A particle in a convex pentagon

The vertices are A(0, 0), B(4, 0), C(8, 1), D(4, 2) and E(3, 2). Bound the lowest eigenvalue λ of the continuum −∇² with hard walls.

Bounds are rounded outwards (lower ones down, upper ones up), and mean energies are rounded up. Gaps and errors come from the printed bounds.

Each side has a linear function d that vanishes on it, and a point's distance from it is d/|∇d|.

side | function | length | value at (4, 1) | length/distance
AB | d₁ = y | 4 | 1 | 4
BC | d₂ = 4y + 4 − x | √17 | 4 | 17/4
CD | d₃ = 12 − x − 4y | √17 | 4 | 17/4
DE | d₄ = 2 − y | 1 | 1 | 1
EA | d₅ = 2x − 3y | √13 | 5 | 13/5

The area is S = 9, the perimeter P = 16.852, and the last column adds up to Q = 16.100. As d₁ + d₄ = 2, the inradius is R ≤ 2/(1 + 1) ≤ 1.000. With j = 2.4048255… the first zero of J₀, the classical inequalities for convex regions give:

name | inequality | bound
Hersch | λ ≥ (π/2R)² | 2.467
Makai | λ ≥ (πP/4S)² | 2.162
Faber–Krahn | λ ≥ πj²/S | 2.018
Pólya–Szegő | λ ≤ j²Q/2S | 5.173
Pólya | λ ≤ (πP/2S)² | 8.651

Next, |∇ψ|² = (1/5)(∂xψ + 2∂yψ)² + (1/5)(2∂xψ − ∂yψ)². The longest chords in these directions are 1×(1, 2) (between E and (2, 0)) and (3/2)×(2, −1) (between E and (6, 1/2)). On a chord t×v, the squared derivative along v costs at least π²/t², so λ ≥ π²(1/5 + 4/45) ≥ 2.851.

Barta's bound is the infimum of −∇²φ/φ for a positive φ. With φ = d₁ d₃^0.3 d₄^0.7 d₅^0.3 that ratio is

3.57/d₃² + 0.21/d₄² + 2.73/d₅² + 2.4/(d₁d₃) + 1.4/(d₁d₄) + 1.8/(d₁d₅) − 1.68/(d₃d₄) − 1.8/(d₃d₅) − 1.26/(d₄d₅).

Exact Bernstein coefficients on 18 triangles show it to be at least 2.07. At (3.7, 1.2), where d = (1.2, 5.1, 3.5, 0.8, 3.8), it is 2.083. This bound is below Hersch's.

Crouzeix–Raviart elements prove λ₂ ≥ 5.70, so Temple's bound is mean − variance/(5.70 − mean). The trial states are d₁d₂d₃d₄d₅ times a polynomial. The mean energy and variance below belong to the polynomial that is best for Temple, and Rayleigh's upper bound has its own.

degree | terms | mean | variance | Temple | Rayleigh | gap/Rayleigh | time
0 | 1 | 4.778 | 24.3 | no bound | 4.778 | – | 4 ms
1 | 3 | 4.582 | 22.2 | no bound | 4.578 | – | 5 ms
2 | 6 | 3.885 | 13.3 | no bound | 3.766 | – | 7 ms
4 | 15 | 3.745 | 10.5 | no bound | 3.558 | – | 10 ms
6 | 28 | 3.965 | 7.70 | no bound | 3.509 | – | 20 ms
8 | 45 | 4.2506 | 5.36 | 0.552 | 3.495 | 84% | 40 ms

Lehmann–Goerisch with 991 quintic finite-element functions gives 3.480506 ≤ λ ≤ 3.480509. Measured from the latter, Temple's error at degree 8 is about 200 times Rayleigh's. At D, with 166.0°, ψ grows as r^1.08, but these polynomials as r².